A moment hierarchy for spins 1/2 on a trivalent cage of 3 quadrilaterals, 6 pentagons and 3 hexagons

All 20 sites have spin s = 1/2. H = Σ J Sᵢ·Sⱼ over 30 bonds:
J = 1 on the path 1–2–…–20, 1–8, 1–19, 2–5, 3–18, 4–13, 6–12, 7–10, 9–20, 11–15, 14–17, 16–20
It has 1,048,576 states and 12 site symmetries. Enclose its ground-state energy E₀.

Bounds are rounded outwards (lower ones down, upper ones up). Gaps and percentages come from the printed bounds.

Luttinger–Tisza. As a matrix, J + diag(μ) ⪰ 0 for μ = 2.33 on {1,6,11,13,18,20}, 2.7 on {2,3,4,5,7,8,9,10,14,15,16,17} and 1.89 on {12,19}. Then H + ½Σ μSᵢ² is a sum of squares, and E₀ ≥ −½Σ μ s(s+1) = −½(6×2.33×0.75 + 12×2.7×0.75 + 2×1.89×0.75) ≥ −18.810. With s² instead, unentangled states have ⟨H⟩ ≥ −6.270.

Or split H into solvable pieces and their symmetry images, and add up the minima. S(A) sums the spins on the sites A:
  0.5 S₁·S(2,8,19) ≥ −0.5×(1/2)×(3/2 + 1) = −0.625 [6 images]
  0.5 S₂·S(1,3,5) ≥ −0.5×(1/2)×(3/2 + 1) = −0.625 [12 images]
  0.5 S₁₂·S(6,11,13) ≥ −0.5×(1/2)×(3/2 + 1) = −0.625; likewise S₁₉·S(1,18,20)
Pairs in several pieces get their full J: 2×0.5 = 1 on 1–2, 1–19, 2–3, 2–5 (and pairs equivalent by symmetry). So E₀ ≥ −6×0.625 − 12×0.625 − 2×0.625 = −12.5. Luttinger–Tisza's optimum would make 0.5 S₂·S(1,3,5) ≈ −1.01, below its minimum.

Singlets on 1–19, 2–5, 3–18, 4–13, 6–12, 7–8, 9–20, 10–11, 14–17, 15–16 give E₀ ≤ −10×0.75 = −7.5.

Matrix-product states of spin 0 keeping 10, 30, 100 and 252 multiplets (3 s) certify E₀ ≤ −10.229, −10.346, −10.357 and −10.357. From below, minimize ⟨H⟩ over moments that obey ⟨O†O⟩ ≥ 0 for O in a growing span of operators, and two commutator conditions that any ground state meets. Quadratics are Sᵢ·Sⱼ, Sᵢ×Sⱼ and the symmetric traceless tensors SᵢᵃSⱼᵇ. Gaps are relative to the best trial energy, −10.357:
  the identity and the 20 spins, which is Luttinger–Tisza with the best μ (23 moments, <0.1 s): E₀ ≥ −18.806, gap 82%
  + quadratics on the 30 bonds (141 moments, 0.1 s): E₀ ≥ −11.449, gap 11%
  + quadratics on 84 pairs within distance 2 (703 moments, 0.6 s): E₀ ≥ −11.091, gap 7.1%
  + quadratics on all 190 pairs (1313 moments, 4 s): E₀ ≥ −10.742, gap 3.7%
  + ⟨[H, Sᵢ·Sⱼ×Sₖ]⟩ = 0 (1313 moments, 5 s): E₀ ≥ −10.706, gap 3.4%
  + ⟨[O†, [H, O]]⟩ ≥ 0 (1313 moments, 17 s): E₀ ≥ −10.663, gap 3.0%
  + Sᵢ(Sⱼ·Sₖ) and Sᵢ·Sⱼ×Sₖ on connected sites (2884 moments, 32 s): E₀ ≥ −10.453, gap 0.93%
So −0.5227 ≤ E₀/20 ≤ −0.5178. Entanglement gains at least −6.27 + 10.357 = 4.087, and the enclosure's width, 0.096, is 2.3% of that.

The quadratics gain 8.064 in reaching −10.742. That bound falls to −10.974 (3% of the gain lost) without Sᵢ·Sⱼ, falls to −11.015 (3% of the gain lost) without Sᵢ×Sⱼ and falls to −10.756 (under 1% of the gain lost) without the tensors.

Uncertified mean ⟨Sᵢ·Sⱼ⟩ in the last relaxation (trial state in brackets), for 84 of the 190 pairs:
  distance 1: −0.338 (−0.333) on 12 pairs like 1–2, −0.308 (−0.307) on 6 pairs like 1–19, −0.316 (−0.299) on 6 pairs like 2–3, −0.442 (−0.455) on 6 pairs like 2–5
  distance 2: 0.085 (0.071) on 12 pairs like 1–3, 0.169 (0.171) on 12 pairs like 1–5, 0.027 (0.044) on 6 pairs like 1–18
  distance 3: −0.079 (−0.069) on 12 pairs like 1–4
  distance 4: −0.009 (−0.028) on 6 pairs like 1–11
  distance 5: −0.039 (−0.035) on 6 pairs like 2–15
The pieces' gap of 21% arises as the trial state's unrounded correlations give 0.5 S₁·S(2,8,19) ≈ −0.49 against −0.625, 0.5 S₂·S(1,3,5) ≈ −0.54 against −0.625 and 0.5 S₁₂·S(6,11,13) ≈ −0.46 against −0.625.

With ⟨H⟩ at most the trial energy, quadratics and commutators certify that in any ground state ⟨Sᵢ·Sⱼ⟩, averaged over the 6 pairs like 2–3, is in [−0.452, −0.174], out of [−0.75, 0.25]. Likewise S(S+1) ≤ 2.8, so the total spin is at most 1.